Ground state of a quantum graph with two independent loops and five Dirichlet ends

The wires are AB, AC, AD, BG, CE, DF, EG, EH, GH, HI, BO, CO, DO, FO, FO of length 1. On each, the Hamiltonian is −d²/dx². At an end marked O, ψ = 0. At the vertices A to I, ψ is continuous and its outgoing slopes add up to zero. Bound the lowest level λ₁.

Bounds are rounded outwards (lower ones down, upper ones up), and the tabulated energies are rounded up. Gaps come from the printed bounds.

The total length is 15, and cutting HI would isolate a part from O, so rearrangement onto an interval with one free end gives λ₁ ≥ π²/900 ≥ 0.0109.

The torsion function w solves −w″ = 1. Its vertex values, named after the vertices, obey Σ(own − neighbour's)/ℓ = Σℓ/2, summed over a vertex's wires, of lengths ℓ:

6A − 2B − 2C − 2D = 3
−2A + 6B − 2G = 3
−2A + 6C − 2E = 3
−2A + 6D − 2F = 3
−2C + 6E − 2G − 2H = 3
−2D + 6F = 3
−2B − 2E + 6G − 2H = 3
−2E − 2G + 6H − 2I = 3
−2H + 2I = 1

So (A, B, C, D, E, F, G, H, I) = (100, 102, 102, 57, 167, 32, 167, 193, 206)/26.

wire | ℓ | w, with x from the first end | maximum | ∫w | ∫w²
AB | 1 | 50/13 + 15x/26 − x²/2 | 4.013 at x = 15/26 | 3.968 | 15.75
AC | 1 | 50/13 + 15x/26 − x²/2 | 4.013 at x = 15/26 | 3.968 | 15.75
AD | 1 | 50/13 − 15x/13 − x²/2 | 50/13 at A | 121/39 | 9.86
BG | 1 | 51/13 + 3x − x²/2 | 167/26 at G | 205/39 | 28.15
CE | 1 | 51/13 + 3x − x²/2 | 167/26 at E | 205/39 | 28.15
DF | 1 | 57/26 − 6x/13 − x²/2 | 57/26 at D | 70/39 | 3.30
EG | 1 | 167/26 + x/2 − x²/2 | 6.548 at x = 1/2 | 6.506 | 42.33
EH | 1 | 167/26 + 3x/2 − x²/2 | 193/26 at H | 7.006 | 49.17
GH | 1 | 167/26 + 3x/2 − x²/2 | 193/26 at H | 7.006 | 49.17
HI | 1 | 193/26 + x − x²/2 | 103/13 at I | 7.756 | 60.18
BO | 1 | 51/13 − 89x/26 − x²/2 | 51/13 at B | 2.045 | 5.47
CO | 1 | 51/13 − 89x/26 − x²/2 | 51/13 at C | 2.045 | 5.47
DO | 1 | 57/26 − 22x/13 − x²/2 | 57/26 at D | 46/39 | 1.79
FO | 1 | 16/13 − 19x/26 − x²/2 | 16/13 at F | 0.699 | 0.62
FO | 1 | 16/13 − 19x/26 − x²/2 | 16/13 at F | 0.699 | 0.62

For a positive function, the least value of −w″/w is a lower bound (Barta), so λ₁ ≥ 1/max w ≥ 0.1262. As a trial state, w gives λ₁ ≤ ∫w/∫w² ≈ 58.29/315.8, at most 0.1846.

A bound on λ₂ comes from the trace of the Green function. Between vertices it is the inverse R of the conductance matrix, and 572R has the lower triangle

A: 352
B: 176 335
C: 176 127 335
D: 132 66 66 264
E: 176 205 257 66 595
F: 44 22 22 88 22 220
G: 176 257 205 66 439 22 595
H: 176 231 231 66 517 22 517 803
I: 176 231 231 66 517 22 517 803 1375

Setting ψ = 0 at all vertices lowers no level, and reduces Σ1/λₙ by T = Σℓ(Rᵤᵤ + Rᵤᵥ + Rᵥᵥ)/3 = (863 + 863 + 748 + 1187 + 1187 + 572 + 1629 + 1915 + 1915 + 2981 + 335 + 335 + 264 + 220 + 220)/1716 = 2539/286. It leaves the lowest levels π² and π². So 1/λ₁ ≤ T + 1/π², or λ₁ ≥ 0.1113, and 1/λ₂ ≤ T + 2/π² − 1/0.1846, or λ₂ ≥ 0.272.

With more digits, the energy of w is 58.2885/315.776 ≈ 0.18459, and its variance is 15/315.776 − 0.18459² ≈ 0.01343. Temple's bound is 0.18459 − 0.01343/(0.272 − 0.18459), so λ₁ ≥ 0.0309, no better than Barta's 0.1262. Each further step solves −v″ = w and replaces w by v. The table gives its energy and variance, and Temple's bound both with λ₂ ≥ 0.272 and with λ₂ ≥ 0.841, which an exact count of levels proves.

step | upper | variance | lower, with 0.272 | with 0.841 | smaller gap/upper | time so far
1 | 0.1846 | 0.01343 | 0.0309 | 0.1641 | 11% | <1 ms
2 | 0.17397 | 0.00029 | 0.17101 | 0.17353 | 0.25% | 2 ms
3 | 0.173569 | 1.153×10⁻⁵ | 0.173451 | 0.173551 | 0.010% | 4 ms
4 | 0.17355202 | 4.834×10⁻⁷ | 0.17354710 | 0.17355129 | 0.00042% | 6 ms